Delsarte–Yudin and Cohn–Woo three-point bounds for 31 axes on ℝP⁵ with the Coulomb repulsion 1/r

N = 31 undirected axes in ℝ⁶ act as classical particles. Two at an angle θ have the distance r = sin θ. The energy E sums 1/r over all 465 pairs, and E₀ is its minimum.

Bounds are rounded outwards (lower ones down, upper ones up). The percentages that pairs and triples leave or close come from the printed bounds, and shares of the slack are rounded so that they add up.

With t = cos²θ, a pair has f(t) = 1/(1 − t)^(1/2). The zonal polynomials of ℝP⁵ are P₁ = (6t − 1)/5, P₂ = (80t² − 48t + 3)/35, P₃ = (112t³ − 120t² + 30t − 1)/21, P₄ = (2304t⁴ − 3584t³ + 1680t² − 240t + 5)/165, … By the addition theorem, each structure factor S_k = 1 + (2/31) Σ_pairs P_k(t) is a sum of squares. For h = Σ c_k P_k,
E = 480.5 c₀ − 15.5 h(1) + Σ_pairs (f − h) + 15.5 Σ_(k≥1) c_k S_k,
so E₀ ≥ 480.5 c₀ − 15.5 h(1) if h ≤ f and c₁, c₂, … ≥ 0.

Where should h touch f? The uniform moments are ⟨t^j⟩ = 1/6, 1/16, 1/32, … If S₁ to S_m vanished, a particle's 30 partners would have Σ t^j = 31⟨t^j⟩ − 1 = 25/6, 15/16, −1/32, … up to j = m. Rule m, the Gauss or Radau quadrature for these sums, puts w partners at each root t of a polynomial. As f's derivatives are nonnegative, its Hermite interpolant there is an h ≤ f. Each has c_k ≥ 0, and proves E₀ ≥ 15.5 Σ w f. The last column is the rule's own 1 + Σ w P_(m+1)(t), which no real configuration can make negative. All entries are calculated from the unrounded t and w.
m | polynomial | t (w) | f(t) | lower bound | S_(m+1)
1 | 36t − 5 | 5/36 (30) | 1.078 | 501.09 | −0.82
2 | t(40t − 9) | 0 (11.48), 9/40 (18.52) | 1.000, 1.136 | 504.015 | 1.3
At m = 3, 160t² + 72t − 15 has a root outside (0, 1). Rule 2 has S₄ = 1.5, S₅ = 0.30, S₆ = 1.5, S₇ = 0.87, S₈ = 0.92, and nothing negative up to k = 14, so by duality those degrees add nothing.

For an explicit h of degree 2, round the nodes to 0, 0.2, 0.2 (doubled where h is tangent). Calculated unrounded and shown to 5 decimals, f's divided differences are
order 0: 1, 1.11803, 1.11803
order 1: 0.59017, 0.69877
order 2: 0.54301
h = 1 + 0.59017t + 0.54301t(t − 0.2)
= 1 + 0.48157t + 0.54301t²
= 1.1142 + 0.67281 P₁ + 0.23757 P₂.
Here f − h = t(t − 0.2)² f⁽³⁾(ξ)/6 ≥ 0, h(1) = 2.02458 and E₀ ≥ 503.99.

Could real particles follow rule 2? Call its shells A, B. The polynomials ℓ_a = Σ ℓ_ak P_k that are 1 on shell a and 0 on the others are 0.2593 − 3.7037 P₁, 0.7407 + 3.7037 P₁. Sums of their products would be uniform averages, so a pair in shell c, at t, would carry 31 Σ ℓ_ak ℓ_bk P_k(t)/n_k − ℓ_a(1)δ_bc − ℓ_b(1)δ_ac triangles with the other sides a and b, where n_k = 1, 20 counts harmonics. The table uses the unrounded t and ℓ.
ab on c | Gram determinant (best signs) | count
AA on A | 1 | 4.72
AB on A | 0.775 | 5.761
BB on A | 0.55 | 12.757
AA on B | 0.775 | 3.572
AB on B | 0.55 | 7.909
BB on B | 0.538 | 9.609
The counts aren't all integers.

For three distinct particles x, y, z let u = x·y, v = x·z, p = y·z − uv and q = (1 − u²)(1 − v²). The zonal polynomials of the azimuths about x become Q₀ = 1, Q₁ = p, Q₂ = (5p² − q)/4, Q₃ = (7p³ − 3pq)/4, Q₄ = (21p⁴ − 14p²q + q²)/8, Q₅ = (33p⁵ − 30p³q + 5pq²)/8, … Averaged over triples, for i, j of the parity of k, M_k[i, j] = 29⟨u^i v^j Q_k⟩ + ⟨u^(i+j) (1 − u²)^k⟩ is positive semidefinite, by the same addition theorem, and the Gram determinant requires q ≥ p². A semidefinite program adds this up to total degree D, and interval arithmetic verifies its bound.
D | moments | nearest shells t (w) with w > 0.06, uncertified | lower bound | seconds
8 | 14 | 0 (11.5), 0.23 (18.5) | no gain | 0.1
12 | 33 | 0 (11.5), 0.23 (18.5) | no gain | 0.2
16 | 63 | 0 (11.5), 0.23 (18.5) | no gain | 0.6
20 | 107 | 0.0006 (11.4), 0.21 (10.8), 0.25 (7.8) | 504.034 | 4.5
24 | 168 | 0.003 (11.7), 0.23 (18.3) | no gain | 40

The best of 1000 numerical descents has, numerically, 18 kinds of site, with t from 0 to 0.347. Its verified energy gives 504.034 ≤ E₀ ≤ 504.200. Random positions average 526.27, so the correlation energy (the amount that the upper bound saves) is 22.07. Pairs alone leave 0.84% of the correlation energy. Triples close 0% of that at D = 8, 0% at D = 12, 0% at D = 16, 10.3% at D = 20 and 10.3% at D = 24, leaving 0.75%.

At D = 20 the gain over pairs (uncertified) falls to 77% without M₁, 40% without M₂ and 49% without M₃. It stays above 95% without any one of q ≥ p², M₀, M₄ and M₅. These tests don't cover the other constraints. At D = 24, S₁ to S₄ are 0, 0, 1.3, 1.4 in the relaxed optimum (where 0 means under 10⁻⁴) and 4.1×10⁻⁵, 0.0048, 1.4, 1.2 in the trial. On the trial, the certificate's slack comes from penalized triangles (49%), M₈ (21%), M₃ (19%), M₂ (6%) and smaller terms (5%). No pair's slack can exceed the gap, so interval bounds on it show that a ground state has every r ≥ 0.3.